Elementary eigenfunctions of LiH³⁺ at E = −2/25

An electron in ℝ³ has H = −½Δ − 3/r_A − 1/r_B in atomic units, with A and B fixed R apart. In ξ = (r_A+r_B)/R and η = (r_B−r_A)/R, some eigenfunctions are an exponential times a polynomial. At which distances does that happen for axial angular momentum 3 and energy −2/25? Which levels are these, and what bounds follow at other R?

Bounds are rounded outwards (lower ones down, upper ones up). Slacks come from the printed bounds.

Put p = (1/5)R and ψ = (x+iy)³f(ξ)g(η), with AB along z. Then 2r_Ar_B(H + 2/25) acts on fg as X + Y, where
X = −(ξ²−1)∂² − 8ξ∂ + p²(ξ²−1) − 20pξ and Y = −(1−η²)∂² + 8η∂ + p²(1−η²) − 10pη,
the last coefficients being R times the charges' sum 4 and difference 2. A solution needs Xf = αf and Yg = −αg. With s = ξ − 1, X acts as follows on the powers of s that multiply e^(−ps):
1 → −12p − 12ps,
s → −8 + (−8p − 8)s − 10ps²,
s² → −20s + (−4p − 18)s² − 8ps³,
s³ → −36s² − 30s³ − 6ps⁴,
s⁴ → −56s³ + (4p − 44)s⁴ − 4ps⁵,
s⁵ → −80s⁴ + (8p − 60)s⁵ − 2ps⁶,
s⁶ → −108s⁵ + (12p − 78)s⁶.
So it keeps polynomials of degree 6. In w = −η − 1, −Y has the same form, and keeps those of degree 1:
1 → −2p − 2pw,
w → −8 + (2p − 8)w.

The leading minors of α minus the first tridiagonal matrix begin
α + 12p,
α² + 20pα + 8α + 96p²,
α³ + 24pα² + 26α² + 176p²α + 192pα + 144α + 384p³ − 672p²,
α⁴ + 24pα³ + 56α³ + 176p²α² + 624pα² + 924α² + 384p³α − 1152p²α + 3456pα + 4320α − 16128p³ − 20160p².
The leading minors of α minus the second tridiagonal matrix are
α + 2p,
α² + 8α − 4p².
Eliminating α, the two determinants share a root, for p ≠ 0, exactly when 49p¹⁰ − 33455p⁸ + 6225955p⁶ − 185975325p⁴ + 1362933000p² + 702702000 = 0. That has 4 positive roots. The zeros of f on ξ > 1 and of g on |η| < 1 then say which level it is, by Sturm's theorem, and it is named after its united-atom limit.

p ≈ 3.544, R₀ in [17.721, 17.722], α ≈ 4.14: f ≈ (ξ+0.69)(ξ−1.30)(ξ−1.69)(ξ−2.24)(ξ−2.99)(ξ−4.05)e^(−pξ) has 5 nodes and g ≈ (η+1.71)e^(pη) has no node, so this is 9fφ.
p ≈ 4.760, R₀ in [23.798, 23.799], α ≈ −14.33: f ≈ (ξ+0.82)(ξ+0.53)(ξ−1.28)(ξ−1.64)(ξ−2.17)(ξ−2.94)e^(−pξ) has 4 nodes and g ≈ (η−0.66)e^(pη) has one node, so this is 9gφ.
p ≈ 17.25, R₀ in [86.253, 86.254], α ≈ 30.73: f ≈ (ξ+0.93)(ξ+0.82)(ξ−1.06)(ξ−1.14)(ξ−1.26)(ξ−1.45)e^(−pξ) has 4 nodes and g ≈ (η+1.12)e^(pη) has no node, so this is 8fφ.
p ≈ 18.72, R₀ in [93.599, 93.6], α ≈ −41.65: f ≈ (ξ+0.95)(ξ+0.88)(ξ+0.75)(ξ−1.07)(ξ−1.16)(ξ−1.32)e^(−pξ) has 3 nodes and g ≈ (η−0.90)e^(pη) has one node, so this is 8gφ.

By the virial theorem the product RE falls along a level as R grows. So (−2/25)R₀/R is a lower bound at every R < R₀, and an upper bound at every R > R₀. Here it is beside enclosures from long Laguerre and Legendre series with proved tails, the slack being its distance from their nearer end:
level | R | bound | enclosure | slack/(−E)
9fφ | 17 | E ≥ −0.08340 | [−0.08047, −0.08046] | 3.6%
9fφ | 19 | E ≤ −0.07461 | [−0.07923, −0.07922] | 5.8%
9gφ | 22 | E ≥ −0.08655 | [−0.08109, −0.08108] | 6.7%
9gφ | 25 | E ≤ −0.07615 | [−0.07933, −0.07932] | 4.0%
8fφ | 80 | E ≥ −0.08626 | [−0.08063, −0.08062] | 7.0%
8fφ | 90 | E ≤ −0.07666 | [−0.07967, −0.07966] | 3.8%
8gφ | 90 | E ≥ −0.08320 | [−0.08035, −0.08034] | 3.5%
8gφ | 100 | E ≤ −0.07487 | [−0.07945, −0.07944] | 5.8%